A moment bootstrap for the spinless t–V model on a chain with four-rings, pentagons and five sites per cell at n = 1/2

Spinless fermions move on an infinite one-dimensional lattice with sites A, B, C, D and E in each cell. Each cell's bonds, with the far end's cell offset in brackets, are of three types:
  α: A–B, B–C, B–A(1), B–C(1)
  β: A–D, A–E, C–D, C–E
  γ: E–D(1)
Coordination numbers are 4 for A, B and C, and 3 for D and E.

  H = Σ_bonds [−t T_ij + V q_i q_j],

with T_ij = c†_i c_j + h.c. and q_i = n_i − ½. Here t = 1 and V = −1. There are n = 1/2 fermions per site, or 5/2 per cell, and e is the ground-state energy per site. Which families of operators raise the lower bound on e most?

Bounds on e are rounded outwards (lower ones down, upper ones up), and a tiny safety margin can shift even round values. Gaps and percentages come from the rounded bounds.

For any operators O_a, the matrix ⟨O_a† O_b⟩ is positive semidefinite. The expectation values (moments) of a ground state averaged over the symmetries of H obey this. So the least energy of all symmetric moments that do, and that have the given density, is a lower bound, which a sum of squares certifies. Sites are named by position, so B1 is site B of cell 1. The equations of motion
  [c(A1), H] = −[c(B0) + c(B1) + c(D1) + c(E1)] − [q(B0) + q(B1) + q(D1) + q(E1)] c(A1),
  [c(B0), H] = −[c(A0) + c(C0) + c(A1) + c(C1)] − [q(A0) + q(C0) + q(A1) + q(C1)] c(B0),
  [c(D1), H] = −[c(E0) + c(A1) + c(C1)] − [q(E0) + q(A1) + q(C1)] c(D1)
suggest which O to try.

Positive density matrices on single bonds, kept throughout, give e ≥ −1.3501. At that optimum the amplitudes g = ⟨c†_i c_j⟩ around site A have Σg² = 4 × 0.500² ≈ 1.000, above Pauli's limit ⟨n⟩(1 − ⟨n⟩) = 0.500 × 0.500 ≈ 0.250. Operators are taken from windows: those of radius 0 to 6, counted in bonds, around the site D0 hold 1, 4, 9, 14, 19, 24 and 29 sites. Taking as O every c_i and c†_i in the largest window gives −0.8020. With windows of radius 0, 1, 2, 3, 5 and 6 this bound is −1.3501, −1.1501, −0.8123, −0.8040, −0.8021 and −0.8020.

Upper bounds come from trial states. Uncorrelated sites, filled at random, have energy 0. A Hartree–Fock state in a quadrupled cell (densities that differ by up to 0.66 on equivalent sites) gives e ≤ −0.6632. Matrix-product states of bond dimension 16 and 40 give e ≤ −0.6681 and −0.6683. Large domains of trial states with densities 1/5 and 4/5 give e ≤ −0.6872. A gap is the distance from a lower bound to −0.6872, relative to the energy 0.6872 gained over the uncorrelated sites.

Each round now tries every remaining family and keeps the best. One-site operators fill the window of radius 3, and the others that of radius 2, which has 13 bonds. Here a pair i, j is a bond; a triple i, j, k is any three connected sites; l is two bonds from i. Adjoints are included. The 6-site ρ is the density matrix of the sites A0 B0 C0 D0 E0 D1. A ground state also has ⟨[H, O]⟩ = 0, which is tried for number-conserving O of low degree whose equation needs no new moments. Trials above a size limit were skipped. Each entry is the rise of the rounded lower bound, in percent of the distance 0.1148 from −0.8020 to the upper bound, and 0 stands for anything under 0.05.
family | new moments at first | round 1 | round 2 | round 3 | round 4
{n_i, c†_i c_j} | 106 | 21.4 | 16.0 | 0.7 | kept
c_i c_j | 28 | 0 | 0 | 0 | 0
q_i c_j | 237 | 46.3 | 30.7 | kept | kept
q_i q_j | 27 | 0 | 0 | 0 | 0
c†_i c_j c_k | 1000 | 51.0 | kept | kept | kept
q_i q_j c_k | 1250 | 8.7 | not tried | not tried | not tried
c_i c_j c_k | 256 | 0 | 0 | 0 | 0
c†_i c_l | 100 | 0 | 0 | 0 | not tried
c_i c_l | 62 | 0 | 0 | 0 | 0
q_i c_l | 415 | 0 | not tried | not tried | not tried
6-site ρ | 256 | 43.4 | 17.1 | not tried | not tried
⟨[H, O]⟩ = 0 | 0 | no equations | 0.1 | 0.3 | 0.3

In the ladder each row adds to those above it. The last columns are some uncertified means at one optimum. Sums and limits use their unrounded values.
added | moments | largest matrix | seconds for this solve alone | lower bound | gap | T_ij on α | q_i q_j on α | T_ij on β | q_i q_j on β | T_ij on γ | Σg² | Pauli's limit
bonds only | 9 | 2 | <0.1 | −1.3501 | 96% | 1.000 | −0.250 | 1.000 | −0.250 | 1.000 | 1.000 | 0.250
c_i | 65 | 29 | <0.1 | −0.8020 | 17% | 0.367 | 0.066 | 0.313 | 0.093 | 0.801 | 0.117 | 0.250
c†_i c_j c_k | 1065 | 113 | 2 | −0.7435 | 8.2% | 0.322 | 0.074 | 0.340 | 0.055 | 0.602 | 0.110 | 0.250
q_i c_j | 1490 | 139 | 3 | −0.7082 | 3.1% | 0.304 | 0.066 | 0.360 | 0.037 | 0.502 | 0.111 | 0.250
{n_i, c†_i c_j} | 1519 | 139 | 5 | −0.7074 | 2.9% | 0.304 | 0.065 | 0.360 | 0.037 | 0.491 | 0.111 | 0.250
⟨[H, O]⟩ = 0 | 1519 | 139 | 3 | −0.7071 | 2.9% | 0.303 | 0.065 | 0.360 | 0.036 | 0.498 | 0.111 | 0.250

From the bound −0.7071 after round 4, leaving out c†_i c_j c_k costs 0.0335; q_i c_j costs 0.0178; c_i costs 0.0150; {n_i, c†_i c_j} costs 0.0008; ⟨[H, O]⟩ = 0 costs 0.0003.

The gap 0.0199 of the best bound splits among the terms of H by the difference of their uncertified means:
term | coefficient per site | mean in the bound | in the best trial state | part of the gap
T_ij on α bonds | −0.8 | 0.30286 | 0.28360 | 0.01541
q_i q_j on α bonds | −0.8 | 0.06543 | 0.07425 | −0.00706
T_ij on β bonds | −0.8 | 0.36014 | 0.36300 | −0.00229
q_i q_j on β bonds | −0.8 | 0.03623 | 0.05600 | −0.01582
T_ij on γ bonds | −0.2 | 0.49795 | 0.24336 | 0.05092
q_i q_j on γ bonds | −0.2 | −0.02138 | 0.08543 | −0.02136
These approximate parts add up to 0.01980.

Result: −0.7071 ≤ e ≤ −0.6872, a gap of 2.9%. The best single-domain mean-field energy found, −0.6632, is too high by 0.0240 to 0.0439.